Classical Heisenberg spins on the kagome strip, with J₁, J₁′, J₁″, J₂′ and J₃

The infinite kagome strip has sites (0,1) of type A and (−1,0), (1,0), (−1,2), (1,2) of type B, repeated with period (4,0), with metric R² = x² + 3y². Each site has a classical unit vector S in three dimensions, and H = Σ J Sᵢ·Sⱼ, counting each pair once, with couplings labelled by symmetry class.

class | R² | example | pairs per site
1 | 4 | (0,1) to (1,0), A–B | 4/5
1′ | 4 | (1,0) to (3,0), B–B | 2/5
1″ | 4 | (−1,0) to (1,0), B–B | 2/5
2′ | 12 | (1,0) to (1,2), B–B | 2/5
3 | 16 | (−3,0) to (1,0), B–B | 4/5

Bound the ground-state energy per site, E₀, for (J₁, J₁′, J₁″, J₂′, J₃) = (−10, 7, −9, 5, 1), (3, 2, 3, −1, −1), (−10, 5, 5, 5, −4) and (3, 3, −2, 1, −1).

Decimal bounds are rounded outwards (lower ones down, upper ones up). Gaps come from the printed bounds.

The Luttinger–Tisza method relaxes |S| = 1 on every site to ⟨|S|²⟩ = 1 on average. The energy is then a quadratic form in Fourier modes, so E₀ ≥ min λ(k), where λ is the lowest eigenvalue of Λ = ½ Σ J e^(ik·r), summed over the separations r from one sublattice to another. Here k·r = ux, and the sublattices are those of (0,1), (1,0), (−1,0), (1,2) and (−1,2). The nonzero upper entries are
Λ₁₂ = Λ₁₄ = (1/2)J₁ e^(iu)
Λ₁₃ = Λ₁₅ = (1/2)J₁ e^(−iu)
Λ₂₂ = Λ₃₃ = Λ₄₄ = Λ₅₅ = J₃ cos 4u
Λ₂₃ = Λ₄₅ = (1/2)J₁′ e^(2iu) + (1/2)J₁″ e^(−2iu)
Λ₂₄ = Λ₃₅ = (1/2)J₂′

Symmetric points of the zone, with some exact eigenvalues, are:
k₁ = 0°: (2J₃ − J₁′ − J₁″ − J₂′)/2, (J₂′ + 2J₃ − J₁′ − J₁″)/2, (J₁′ + J₁″ − J₂′ + 2J₃)/2, and two more
k₂ = 45°: (J₁′ − J₁″ − J₂′ − 2J₃)/2, (J₁″ − J₁′ − J₂′ − 2J₃)/2, (J₁′ − J₁″ + J₂′ − 2J₃)/2, and two more

For (−10, 7, −9, 5, 1), in terms of each class's mean C = ⟨Sᵢ·Sⱼ⟩, the energy per site is E = −8C₁ + (14/5)C₁′ − (18/5)C₁″ + 2C₂′ + (4/5)C₃ ≥ −86/5. A squared sum of the spins a, b, c, … of a cluster is never negative, and averaging it over the cluster's symmetry images constrains these means. Brackets give the classes of its pairs. Elaborate squares can do better than simple ones, but are listed only where they match the best bound from λ.
On the triangle a (1,0), b (0,1), c (1,2) [ab, bc in class 1; ac in 2′], ⟨|2b − a − c|²⟩ = 6 − 8C₁ + 2C₂′, so L₁ = 3 − 4C₁ + C₂′ ≥ 0. So E + 66/5 = 2L₁ + (14/5)(1 + C₁′) + (18/5)(1 − C₁″) + (4/5)(1 + C₃) ≥ 0.
In floating point, λ = −8.8278, −13.7649 at the symmetric points. The least found is −13.7649, at k₂. That is weaker than the bound so far. The eigenvector at 45° would need |S|² in about the ratio 1 : 0.47 : 0.47 : 0.47 : 0.47 on the sublattices.
Lyons and Kaplan fix ⟨|S|²⟩ on each type of site, so a shift of Λ’s diagonal that sums to zero costs unit spins nothing. Adding 34/5 on A and −17/10 on B lifts the least λ to −66/5, at k₂.
Collinear spins at azimuth k·r + φ on the site at r (one φ for each sublattice), with k = 45°, φ = (0°, −45°, 45°, −45°, 45°), all at polar angle 90° (as whenever none is given), have C = (1, −1, 1, 1, −1) and E = −66/5. So E₀ = −66/5. Relative to the size of the upper bound, the gaps were 30% (bonds) and 0 (squares).

For (3, 2, 3, −1, −1), E = (12/5)C₁ + (4/5)C₁′ + (6/5)C₁″ − (2/5)C₂′ − (4/5)C₃ ≥ −28/5.
On the equilateral triangle a (−1,0), b (1,0), c (0,1) [ac, bc in 1; ab in 1″], L₂ = ⟨|a + b + c|²⟩ = 3 + 4C₁ + 2C₁″ ≥ 0. So E + 19/5 = (3/5)L₂ + (4/5)(1 + C₁′) + (2/5)(1 − C₂′) + (4/5)(1 − C₃) ≥ 0.
Here λ = −4, −2.5414 at the symmetric points. The least found is −4, at k₁. That is weaker than the bound so far. The eigenvector at 0° would need |S|² = (0, 5/4, 5/4, 5/4, 5/4) on the sublattices.
Adding −36/25 on A and 9/25 on B lifts the least λ to −3.6459, at k = 5.5°. A grid of N steps along each reciprocal period misses at most B(2π/N)²/8, where B sums bounds on Λ's second derivatives in those phases. With B = 55/32, the grid N = 8192 (refined only where needed, in interval arithmetic) has the least λ = −3.6459, and so proves E₀ ≥ −3.6460.
Coplanar spins with k = 5.4°, φ = (0°, 106.2°, −106.2°, 106.2°, −106.2°) have C = (−0.3681, −0.9298, −0.7290, 1, 0.9298) and E ≤ −3.6459. So −3.6460 ≤ E₀ ≤ −3.6459. The gaps were 54% (bonds), 4.2% (squares) and 0.0027% (Lyons–Kaplan, all from the grid and rounding).

For (−10, 5, 5, 5, −4), E = −8C₁ + 2C₁′ + 2C₁″ + 2C₂′ − (16/5)C₃ ≥ −86/5.
On the sites of L₂, L₃ = ⟨|a + b − c|²⟩ = 3 − 4C₁ + 2C₁″ ≥ 0.
On the sites of L₁, L₄ = ⟨|a − b + c|²⟩ = 3 − 4C₁ + 2C₂′ ≥ 0. So E + 56/5 = L₃ + L₄ + 2(1 + C₁′) + (16/5)(1 − C₃) ≥ 0.
Here λ = −23/2, −7.2649 at the symmetric points. The least found is −23/2, at k₁. That is weaker than the bound so far. The eigenvector at 0° would need |S|² = (0, 5/4, 5/4, 5/4, 5/4) on the sublattices.
Adding −96/25 on A and 24/25 on B lifts the least λ to −10.5400, at k₁. With B = 89/16, the grid N = 8192 has the least λ = −10.5400, and so proves E₀ ≥ −10.5401.
Coplanar spins with k = 0°, φ = (0°, −70.5°, 70.5°, 70.5°, −70.5°) have C = (0.33381, −0.77715, −0.77715, −0.77715, 1) and E ≤ −10.5333. Noncoplanar spins with k = −7.8°, φ = (180°, −160°, 160°, −160°, 160°) and polar angles (90°, 20°, 160°, 160°, 20°) have C = (0.3343, −0.8169, −0.7765, −0.7660, 0.9831) and E ≤ −10.5391. So −10.5401 ≤ E₀ ≤ −10.5391. The gaps were 63% (bonds), 6.3% (squares) and 0.0095% (Lyons–Kaplan).

For (3, 3, −2, 1, −1), E = (12/5)C₁ + (6/5)C₁′ − (4/5)C₁″ + (2/5)C₂′ − (4/5)C₃ ≥ −28/5.
On the sites of L₂, ⟨|a + b + 2c|²⟩ = 6 + 8C₁ + 2C₁″, so L₅ = 3 + 4C₁ + C₁″ ≥ 0.
On (−1,0), (1,0), (3,0) [bc in 1′; ab in 1″; ac in 3], ⟨|2b + c − a|²⟩ = 6 + 4C₁′ − 4C₁″ − 2C₃, so L₆ = 3 + 2C₁′ − 2C₁″ − C₃ ≥ 0.
On the sites of L₁, ⟨|a + 2b + c|²⟩ = 6 + 8C₁ + 2C₂′, so L₇ = 3 + 4C₁ + C₂′ ≥ 0.
On the sites of L₆, L₈ = ⟨|b + c − a|²⟩ = 3 + 2C₁′ − 2C₁″ − 2C₃ ≥ 0. So E + 7/2 = (1/5)L₅ + (1/5)L₆ + (2/5)L₇ + (3/10)L₈ + (1/5)(1 + C₁′) ≥ 0.
Here λ = −3, −3.5414 at the symmetric points. The least found is −3.5529, at k = 32°. That is weaker than the bound so far. The eigenvector there would need |S|² = (2.04, 0.74, 0.74, 0.74, 0.74) on the sublattices.
Adding 5/2 on A and −5/8 on B lifts the least λ to −3.2576, at k = 27.2°. With B = 55/32, the grid N = 8192 has the least λ = −3.25759, and so proves E₀ ≥ −3.2576.
Coplanar spins with k = 27.2°, φ = (0°, 136.8°, −136.8°, 136.8°, −136.8°) have C = (−0.9613, −0.7749, 0.8480, 1, −0.3223) and E ≤ −3.2575. So −3.2576 ≤ E₀ ≤ −3.2575. The gaps were 72% (bonds), 7.4% (squares) and 0.0031% (Lyons–Kaplan, all from the grid and rounding).